Effective mass along ∇x from the ground state's density, in a body-centred cubic lattice with space group Im3̄m

In the infinite continuum, H = −∇² + (∇²√ρ)/√ρ has ground state √ρ, where

ρ = 1 − 0.15 C₁ − 0.06 C₂
C₁ = cos 2x cos y cos z + cyclic
C₂ = cos(2x + 2y) + cos(2x − 2y) + cyclic

For small k along ∇x the lowest band is φ|k|². Bound φ = m/m*, which is also a mean-field condensate's superfluid fraction at this density. “+ cyclic” adds the two images, under x → y → z → x, of all the terms before it in its sum.

Bounds are rounded outwards (lower ones down, upper ones up). Percentages come from the printed numbers.

For periodic u, the state √ρ exp(iκ(x + u)) has energy κ²J, where J = ⟨ρ|∇(x + u)|²⟩ is a mean over the cell. The best u is exact to order κ², so φ = min J. Subdivision and a term-by-term estimate prove 0.19 ≤ ρ ≤ 1.3, so φ ≥ 0.19. By Cauchy–Schwarz, any conserved current also gives a lower bound. A uniform one gives φ ≥ 1/⟨1/ρ⟩ ≥ 0.97, and straight streamlines (Leggett) the mean of each line's harmonic mean, φ ≥ 0.97. At fixed x, ρ averages to 1, so no u(x) improves on φ ≤ 1.

Any u has a residual r = ∇·ρ∇(x + u), and correcting it would lower J by exactly ⟨r (−∇·ρ∇)⁻¹ r⟩. Replacing ρ there by its extremes puts the minimum between J − R/0.19 and J − R/1.3, where R = ⟨r (−∇²)⁻¹ r⟩. These 24 waves are needed, with −∇²f = tf:

wave | t | mean square
f₁ = sin 2x cos y cos z | 6 | 1/8
f₂ = sin x cos 2y cos z + sin x cos y cos 2z | 6 | 1/4
f₃ = sin 2x cos 2y + sin 2x cos 2z | 8 | 1/2
f₄ = sin x cos y + sin x cos z | 2 | 1/2
f₅ = sin 2x | 4 | 1/2
f₆ = sin 3x cos y + sin 3x cos z | 10 | 1/2
f₇ = sin x cos 3y + sin x cos 3z | 10 | 1/2
f₈ = sin 3x cos 2y cos z + sin 3x cos y cos 2z | 14 | 1/4
f₉ = sin 2x cos 3y cos z + sin 2x cos y cos 3z | 14 | 1/4
f₁₀ = sin x cos 3y cos 2z + sin x cos 2y cos 3z | 14 | 1/4
f₁₁ = sin 4x | 16 | 1/2
f₁₂ = sin 4x cos y cos z | 18 | 1/8
f₁₃ = sin 3x cos 3y + sin 3x cos 3z | 18 | 1/2
f₁₄ = sin x cos 4y cos z + sin x cos y cos 4z | 18 | 1/4
f₁₅ = sin 4x cos 2y + sin 4x cos 2z | 20 | 1/2
f₁₆ = sin 2x cos 4y + sin 2x cos 4z | 20 | 1/2
f₁₇ = sin 3x cos 3y cos 2z + sin 3x cos 2y cos 3z | 22 | 1/4
f₁₈ = sin 2x cos 3y cos 3z | 22 | 1/8
f₁₉ = sin 4x cos 2y cos 2z | 24 | 1/8
f₂₀ = sin 2x cos 4y cos 2z + sin 2x cos 2y cos 4z | 24 | 1/4
f₂₁ = sin 4x cos 3y cos z + sin 4x cos y cos 3z | 26 | 1/4
f₂₂ = sin 3x cos 4y cos z + sin 3x cos y cos 4z | 26 | 1/4
f₂₃ = sin x cos 4y cos 3z + sin x cos 3y cos 4z | 26 | 1/4
f₂₄ = sin 4x cos 4y + sin 4x cos 4z | 32 | 1/2

∇x·∇C₁ = −2 f₁ − f₂ and ∇x·∇C₂ = −4 f₃. So u = 0 has r = 0.3 f₁ + 0.15 f₂ + 0.24 f₃ and R = 0.3²×(1/8)/6 + 0.15²×(1/4)/6 + 0.24²×(1/2)/8 ≈ 0.006413, giving 0.9662 ≤ φ ≤ 0.9951, which gains nothing from below. Next vary u in f₁, f₂ and f₃.

−∇·(C₁∇f₁) = (3/8) f₂ + (1/8) f₄ + (5/8) f₆ + (5/8) f₇ + (7/8) f₈ + (7/8) f₁₀ + f₁₁ + (9/8) f₁₃ + (5/4) f₁₅ + (11/8) f₁₇ + (3/2) f₁₉
−∇·(C₂∇f₁) = f₁ + 3 f₉ + 8 f₁₂ + 5 f₁₈ + 6 f₂₁
−∇·(C₁∇f₂) = (3/4) f₁ − (3/8) f₂ + (1/2) f₃ − (1/8) f₄ + (1/2) f₅ + (5/8) f₆ − (5/8) f₇ + (7/8) f₈ + (7/4) f₉ − (7/8) f₁₀ + (9/8) f₁₃ + (5/4) f₁₆ + (11/8) f₁₇ + (11/4) f₁₈ + (3/2) f₂₀
−∇·(C₂∇f₂) = −f₂ + 2 f₆ + 2 f₇ + 3 f₈ − 3 f₁₀ + 5 f₁₇ + 6 f₂₂ + 6 f₂₃
−∇·(C₁∇f₃) = f₂ + (1/2) f₄ + (3/2) f₆ + 2 f₈ + 2 f₁₀ + 5 f₁₂ + (5/2) f₁₄ + 3 f₁₇ + (7/2) f₂₁ + (7/2) f₂₂
−∇·(C₂∇f₃) = 4 f₃ + 8 f₁₁ + 24 f₁₉ + 12 f₂₀ + 8 f₂₄

With coefficients c₁, c₂ and c₃, J = 1 − 0.075 c₁ − 0.075 c₂ − 0.24 c₃ + 0.7425 c₁² − 0.028125 c₁c₂ + 1.5290625 c₂² − 0.075 c₂c₃ + 3.88 c₃². Near its minimum, u = 0.051 f₁ + 0.026 f₂ + 0.031 f₃ has J ≈ 0.993381 and
r = −0.000015 f₁ − 0.00150375 f₂ + 0.00139 f₃ + 0.00279375 f₄ + 0.00195 f₅ + 0.01731375 f₆ + 0.00546375 f₇ + 0.02408625 f₈ + 0.016005 f₉ + 0.00790125 f₁₀ + 0.02253 f₁₁ + 0.04773 f₁₂ + 0.01299375 f₁₃ + 0.011625 f₁₄ + 0.0095625 f₁₅ + 0.004875 f₁₆ + 0.03763125 f₁₇ + 0.026025 f₁₈ + 0.056115 f₁₉ + 0.02817 f₂₀ + 0.034635 f₂₁ + 0.025635 f₂₂ + 0.00936 f₂₃ + 0.01488 f₂₄.
Then R ≈ 0.000143 (its largest parts being 11% from f₁₉, 11% from f₁₇ and 11% from f₁₁), so 0.99262 ≤ φ ≤ 0.99328. The best u has the symmetry of ∇x·∇ρ, and all such waves up to a cutoff give:

symmetrized waves in u | J ≤ | φ ≥ | φ ≤ | width/(1 − φ) | time
5 with t ≤ 8 | 0.99338 | 0.99262 | 0.99327 | 9.5% | 15 ms
11 with t ≤ 14 | 0.99335 | 0.99268 | 0.99325 | 8.3% | 0.7 ms
26 with t ≤ 26 | 0.993199 | 0.993109 | 0.993186 | 1.1% | 0.8 ms
59 with t ≤ 50 | 0.993178 | 0.993163 | 0.993176 | 0.19% | 1 ms
137 with t ≤ 90 | 0.99317345 | 0.99317236 | 0.99317329 | 0.014% | 2 ms
307 with t ≤ 162 | 0.99317311 | 0.99317304 | 0.99317310 | 0.00088% | 5 ms

So 1.00687382 ≤ m*/m ≤ 1.00687389. Second order in ρ − 1 gives 1 − 0.006413, which is provably too high, by about 6.1% of 1 − φ.

Changing the modulation gives:

ρ | second order | certified φ
1 − 0.075 C₁ − 0.03 C₂ | 0.99840 | [0.99836, 0.99837]
1 + 0.075 C₁ + 0.03 C₂ | 0.99840 | [0.99841, 0.99842]
1 − 0.06 C₂ | 0.99640 | [0.99625, 0.99626]
1 − 0.15 C₁ | 0.99719 | [0.99713, 0.99714]